Weighted clusters for the transverse-field Ising ferromagnet on a modulated triangular lattice, J = (−0.4, −0.2, −1, −0.6), h = 3

Spins 1/2 with Pauli matrices X, Y, Z sit on an infinite triangular lattice with a periodic pattern of couplings. Its 2D cell has four sites (A1 to A4), and A3(1,1) is A3 shifted by (1,1) cells. Each cell's twelve bonds form four symmetry classes:
class 1, J₁ = −0.4: A1–A4, A2–A3(1,1) (making dimers)
class 2, J₂ = −0.2: A1–A2, A1–A2(−1,0), A3–A4, A3–A4(−1,0) (making chains)
class 3, J₃ = −1: A1–A4(−1,0), A2–A3(0,1) (making dimers)
class 4, J₄ = −0.6: A1–A3, A1–A3(0,1), A2–A4, A2–A4(0,1) (making chains)
H = Σ J ZᵢZⱼ − h Σ Xᵢ counts each bond once, with h = 3. Bound the ground-state energy per site, e.

Bounds are rounded outwards (lower ones down, upper ones up), and a tiny safety margin can shift even round values. Gaps and percentages come from the printed numbers.

Let z₁, z₂, z₃, z₄ be the means of ⟨ZZ⟩ over each class and x that of ⟨X⟩ over the sites. Then e = −0.2 z₁ − 0.2 z₂ − 0.5 z₃ − 0.6 z₄ − 3x. A site's X term anticommutes with its half of its bonds, of norm 1.5. Their squares add, so e ≥ −√(3² + 1.5²) ≥ −3.3542.

Any state bounds e from above. These repeat a unit along the given cell vectors, perhaps with commuting or disjoint gates on top, so that interval arithmetic can evaluate them on the infinite lattice.
optimized unit | repeated by | e ≤
four unentangled spins | (1,0) (0,1) | −3 + 10⁻⁶
four spins with 12 commuting gates exp(−iθSᶻSᶻ), one a bond, in local axes | (1,0) (0,1) | −3.0874
one 16-site cluster | (2,1) (0,2) | −3.0717
one 16-site cluster joined by three 4-site gates | (2,1) (0,2) | −3.0874

For Anderson's cluster bound, spread one cell's total couplings, −0.8 for z₁, −0.8 for z₂, −2 for z₃, −2.4 for z₄ and −12 for x, over the matching terms in a cluster, to make an operator W. Averaged over its symmetry copies, ⟨W⟩ = 4e in the ground state, so e ≥ λ/4 for its lowest eigenvalue λ. The weights can be tuned, and other terms added with weights that cancel over equivalent places, since neither changes that average. These are five of 35 clusters tried with tuned weights, each the best trade-off of bound and simplicity in its size range, except II, picked as a weaker contrast:
I, A1 with five of its six neighbours: A1, A3, A4(−1,0), A4, A2, A3(0,1)
II, a class-3 bond with four of its eight neighbours: A1, A4(−1,0), A4, A1(−1,0), A2, A3(−1,0)
III, a class-1 bond with six of its eight neighbours: A1, A4, A2, A3, A1(1,0), A4(−1,0), A2(0,−1), A3(0,1)
IV, A1 with its six neighbours and four further sites: A1, A3, A4(−1,0), A4, A2, A2(−1,0), A3(0,1), A1(−1,0), A4(−1,1), A3(−1,1), A2(−1,−1)
V, A1 with its six neighbours and five further sites: A1, A3, A4(−1,0), A4, A2, A2(−1,0), A3(0,1), A1(−1,0), A2(−1,−1), A3(−1,0), A4(−1,1), A3(−1,1)

The table has certified lower bounds on e, with the number of free weights in brackets. The gap is from a row's best bound to the best trial state's energy, relative to that energy's magnitude, 3.0874.
cluster | sites | bonds by class | equal weights | tuned weights | added pair terms | added three-site terms | gap | seconds
I | 6 | 1+3+2+3 | −3.1789 | −3.1280 (10) | −3.1272 (23) | −3.1271 (51) | 1.3% | 0.2
II | 6 | 2+2+1+2 | −3.2394 | −3.2260 (2) | none free | none free | 4.5% | 0.1
III | 8 | 1+4+4+4 | −3.1695 | −3.1186 (6) | −3.1147 (18) | −3.1147 (46) | 0.88% | 0.5
IV | 11 | 4+7+3+7 | −3.1627 | −3.1064 (27) | −3.1015 (112) | not run | 0.46% | 35
V | 12 | 4+8+4+8 | −3.1452 | −3.1042 (31) | not run | not run | 0.54% | 12
On IV, tuned weights close 75% of the gap from −3.1627 and added pair terms 6.5%.

Number the sites of III from 1 to 8. Each row's terms share its weight evenly.
for | terms | equal weight | mean in a ground state of that W | tuned weight
z₁ | 1–2 | −0.8 | 0.372 | −0.8
z₂ | 1–3, 2–4 | −0.4 | 0.243 | −0.8
z₂ | 3–5, 4–6 | −0.4 | 0.145 | 0
z₃ | 1–6, 2–5 | −1 | 0.214 | −1.6
z₃ | 3–8, 4–7 | −1 | 0.233 | −0.4
z₄ | 1–4, 2–3 | −1.2 | 0.297 | −1.3
z₄ | 1–8, 2–7 | −1.2 | 0.268 | −1.1
x | 1, 2 | −3 | 0.858 | −8.6
x | 3, 4 | −3 | 0.926 | −2
x | 5, 6 | −3 | 0.972 | −0.6
x | 7, 8 | −3 | 0.945 | −0.8
Equal weights let x be 0.858 on site 1 but 0.972 on the equivalent site 5. Tuning gives these two terms the weights −4.3 and −0.30, and both means become 0.942 in a mixture of the tuned W's lowest states. With these rounded weights, interval Cholesky factorization proves W ≥ −12.4743, so e ≥ −3.1186.

That optimum still tells apart operators that the lattice makes equivalent. Added terms equalize the set below, the best of up to four tried, using one of the twelve further free weights.
added terms | mean beforehand | weight
Y₁Y₇, Y₂Y₈ | −0.014 | 0.2
Y₅Y₇, Y₆Y₈ | −0.134 | −0.2
The eleven earlier weights are now −0.8, −0.8, 0, −1.7, −0.3, −1.3, −1.1, −9, −1.9, −0.5, −0.6. With this rounding, W ≥ −12.4627, so e ≥ −3.1157, a gain of 0.0029. The table's −3.1147 comes from a separate certificate, with all 18 free weights tuned to seven decimals.

The best lower bound is the table's entry for IV with added pair terms, whose certificate isn't printed. So −3.1015 ≤ e ≤ −3.0874, which is 0.0874 to 0.1015 below the unentangled state's −3. Quantum Monte Carlo on 896 sites at temperature 1/10 gives an uncertified −3.0941 ± 0.0011.
uncertified mean | optimum of cluster IV | best trial state | difference × coefficient in e
z₁ | 0.1306 | 0.0752 | 0.0111
z₂ | 0.1183 | 0.0663 | 0.0104
z₃ | 0.2107 | 0.1706 | 0.0201
z₄ | 0.1583 | 0.1086 | 0.0298
x | 0.9504 | 0.9696 | −0.0576
The last column adds up to 0.0138, which differs from cluster IV's gap of 0.0141 owing to rounding.

Retuning cluster IV, without added terms, at other values of h gives these bounds, beside some of its uncertified means:
h | e ≥ | x
0 | −1.5001 | 0.00
1 | −1.6687 | 0.34
2 | −2.2171 | 0.77
4 | −4.0724 | 0.98
5 | −5.0554 | 0.99
7 | −7.0379 | 0.99
Used as a trial state at another h, the original ground state has energy e + (−x)(h − 3), which can't be below that row's bound. Since e ≤ −3.0874, h = 5 gives x ≤ (−5.0554 + 3.0874)/(−2) ≤ 0.984 and h = 2 gives x ≥ (−2.2171 + 3.0874)/1 ≥ 0.870.